Interstitial ordering on the honeycomb lattice, with V₁, V₂ and W

The infinite honeycomb lattice consists of the integer points (x, y) with x − y not divisible by 3, with metric R² = x² + xy + y². Each site has an occupation n = 0 or 1, and H = Σ V nᵢnⱼ + Σ W nᵢnⱼnₖ, counting each pair once, with couplings labelled by symmetry class. The particles model guest atoms in one gallery of prismatic sites, ignoring any lower symmetry of the host. W acts on every image of the equilateral triangle (2,0), (0,1), (1,2) (1 per site).

class | R² | example | pairs per site
1 | 1 | (1,0) to (0,1) | 3/2
2 | 3 | (2,0) to (0,1) | 3

Bound the least energy per site E₀ at each filling θ from 0 to 1/2, for (V₁, V₂, W) = (12, 4, 1) and (12, 5, −3).

With spatial averages θ = ⟨n⟩, P = ⟨nᵢnⱼ⟩ and T = ⟨nᵢnⱼnₖ⟩, the energy per site is E = (3/2)V₁P₁ + 3V₂P₂ + WT. An inequality that holds in every state of a small cluster can be averaged over all the cluster's symmetry images. That makes it a linear constraint on these moments in any configuration, periodic or not. Below, a, b, c, … are the values on a cluster's sites, in order, and brackets give the classes of their pairs. Coexisting domains of two structures attain the chord between their points (θ, E). Kanamori's method proves a chord to be E₀ by writing E minus the chord as a sum of nonnegative terms.

For (12, 4, 1), E = 18P₁ + 12P₂ + T. A search of periodic cells suggests these structures, with moments (θ, P₁, P₂, T):
I: the empty lattice; (0, 0, 0, 0); E = 0
II: particles only at (0,1), (2,1), with periods (2,2), (−2,4) (8-site 2×2 cell); (1/4, 0, 0, 0); E = 0
III: particles only where x − y ≡ 1, 5 mod 9 (6-site cell); (1/3, 0, 1/9, 0); E = 4/3
IV: particles only where 2x − 5y ≡ 1, 2, 5, 13, 16, 17 mod 24 (16-site cell); (3/8, 0, 1/6, 1/8); E = 17/8
V: particles only at (0,−1), (2,0), (4,0), (−1,1), (0,1), (5,1), (1,2), (0,4), with periods (3,3), (−3,6) (18-site 3×3 cell); (4/9, 2/27, 5/27, 1/9); E = 11/3
VI: particles only where x + y ≡ 0 mod 2 (4-site cell); (1/2, 1/6, 1/6, 0); E = 5

Chord I–II is exact, as E = 18P₁ + 12P₂ + T ≥ 0.
On the centred triangle a (1,−1), b (1,0), c (2,0), d (0,1) [ab, bc, bd in class 1; ac, ad, cd in 2], the integer N = a+b+c+d has ⟨N⟩ = 4θ and ⟨N²⟩ = 4θ + 6P₁ + 6P₂, so (N−1)(N−2) ≥ 0 gives L₁ = 1 − 4θ + 3P₁ + 3P₂ ≥ 0.
Chord II–III is exact, as E − (16θ − 4) = 4L₁ + 6P₁ + T ≥ 0.
On the regular hexagon a (1,0), b (2,0), c (0,1), d (2,1), e (0,2), f (1,2), add these lines, whose means follow the arrows:
  −(a + b + c + d + e + f) → −6θ
  ab + ac + bd + ce + df + ef → 6P₁
  ade + bcf → 2T
Over 2⁶ states the least sum is −2, so L₂ = 1 − 3θ + 3P₁ + T ≥ 0.
Chord III–IV is exact, as E − (19θ − 5) = 4L₁ + L₂ + 3P₁ ≥ 0.
On a (2,−3), b (0,−2), c (2,−2), d (3,−2), e (0,−1), f (1,−1), g (3,−1), k (4,−1), l (−1,0), m (1,0), o (2,0), p (−1,1), r (0,1), s (2,1), t (3,1), u (−2,2), v (0,2), w (1,2), β (−1,3), add:
  −(a + b + k + t + u + β) − 3(c + d + e + g + l + p + s + v + w) − 5(f + m + o + r) → −53θ
  3(fm + mo + mr) + 2(cd + cf + dg + ef + el + go + lp + os + pr + rv + sw + vw) + ac + be + gk + pu + st + vβ → 39P₁
  2(fo + fr + or) + ad + af + bf + bl + ce + cg + cm + df + dk + do + em + ep + fl + gm + gs + ko + lr + lu + mp + ms + mv + ot + ow + pv + ru + rw + rβ + sv + tw + wβ → 36P₂
  −(abf + cgm + dfo + emp + flr + kot + msv + orw + ruβ) → −9T
Over 2¹⁹ states the least sum is −15, so L₃ = 15 − 53θ + 39P₁ + 36P₂ − 9T ≥ 0.
Chord IV–V is exact, as E − ((111/5)θ − 31/5) = (14/5)L₁ + (19/10)L₂ + (1/10)L₃ ≥ 0.
On (1,0), (2,0), (0,1) [ab, ac in 1; bc in 2], (a+b+c−1)(a+b+c−2) ≥ 0 gives L₄ = 1 − 3θ + 2P₁ + P₂ ≥ 0.
Chord V–VI is exact, as E − (24θ − 7) = 3L₁ + L₂ + 3L₄ ≥ 0.

So at chemical potential μ the ground state has θ = 1/4 for 0 < μ < 16, θ = 1/3 for 16 < μ < 19, θ = 3/8 for 19 < μ < 111/5 and θ = 4/9 for 111/5 < μ < 24. A linear program at fixed θ also bounds E₀, starting from the range that the one-site moment leaves each term alone (Fréchet's inequalities). The table gives its bound at the θ of II, III, IV, V and VI as larger clusters are admitted, and the worst gap there, relative to the 21/8 by which VI beats a random arrangement with the same θ, which has E = 61/8.

θ | 1/4 | 1/3 | 3/8 | 4/9 | 1/2 | gap
each term alone (Fréchet) | 0 | 0 | 0 | 0 | 0 | 190%
plus L on ≤ 3 sites | 0 | 0 | 9/8 | 3 | 9/2 | 51%
plus L on ≤ 4 sites | 0 | 4/3 | 2 | 32/9 | 5 | 4.8%
plus L on ≤ 6 sites | 0 | 4/3 | 17/8 | 11/3 | 5 | 0
plus L on ≤ 19 sites | 0 | 4/3 | 17/8 | 11/3 | 5 | 0

For (12, 5, −3), E = 18P₁ + 15P₂ − 3T. The candidates are:
I: θ = 0, E = 0
II: θ = 1/4, E = 0
VII: particles only at (0,−1), (5,0), (0,1), (2,1), (1,3), (1,5), with periods (3,3), (−3,6) (18-site 3×3 cell); (1/3, 0, 1/9, 1/9); E = 4/3
IV: θ = 3/8, E = 17/8
V: θ = 4/9, E = 34/9
VI: θ = 1/2, E = 11/2

On (2,0), (0,1), (1,2) [all pairs in class 2; abc in T], ⟨ab(1−c) + ac(1−b) + bc(1−a)⟩ = 3P₂ − 3T, so L₅ = P₂ − T ≥ 0.
Chord I–II is exact, as E = 3L₅ + 18P₁ + 12P₂ ≥ 0.
Chord II–VII is exact, as E − (16θ − 4) = 4L₁ + 3L₅ + 6P₁ ≥ 0.
On a (2,−2), b (0,−1), c (1,−1), d (3,−1), e (1,0), f (2,0), g (−1,1), k (0,1), l (2,1), m (0,2), add:
  −(a + b + c + d + f + g + k + l + m) − 2e → −11θ
  ac + bc + ce + df + ef + ek + fl + gk + km → 9P₁
  ab + ae + be + de + dl + eg + el + em + gm → 9P₂
  −(ade + beg + elm) → −3T
Over 2¹⁰ states the least sum is −3, so L₆ = 3 − 11θ + 9P₁ + 9P₂ − 3T ≥ 0.
Chord VII–IV is exact, as E − (19θ − 5) = 2L₁ + L₆ + 3P₁ ≥ 0.
Chord IV–V is exact, as E − ((119/5)θ − 34/5) = (1/5)L₁ + (3/5)L₂ + (2/5)L₃ ≥ 0.
On the sites of L₂, add:
  −2(a + b + c + d + e + f) → −12θ
  ab + ac + bd + ce + df + ef → 6P₁
  ad + ae + bc + bf + cf + de → 6P₂
  −(ade + bcf) → −2T
Over 2⁶ states the least sum is −4, so L₇ = 2 − 6θ + 3P₁ + 3P₂ − T ≥ 0.
Chord V–VI is exact, as E − (31θ − 10) = L₁ + 3L₄ + 3L₇ ≥ 0.
So θ = 1/4 for 0 < μ < 16, θ = 1/3 for 16 < μ < 19, θ = 3/8 for 19 < μ < 119/5 and θ = 4/9 for 119/5 < μ < 31. At θ = 4/9 the linear program's bound, with Fréchet's inequalities always kept, drops from 34/9 to 203/54 without L₁. No other single L matters there.

The searches whose results were kept took 1 s.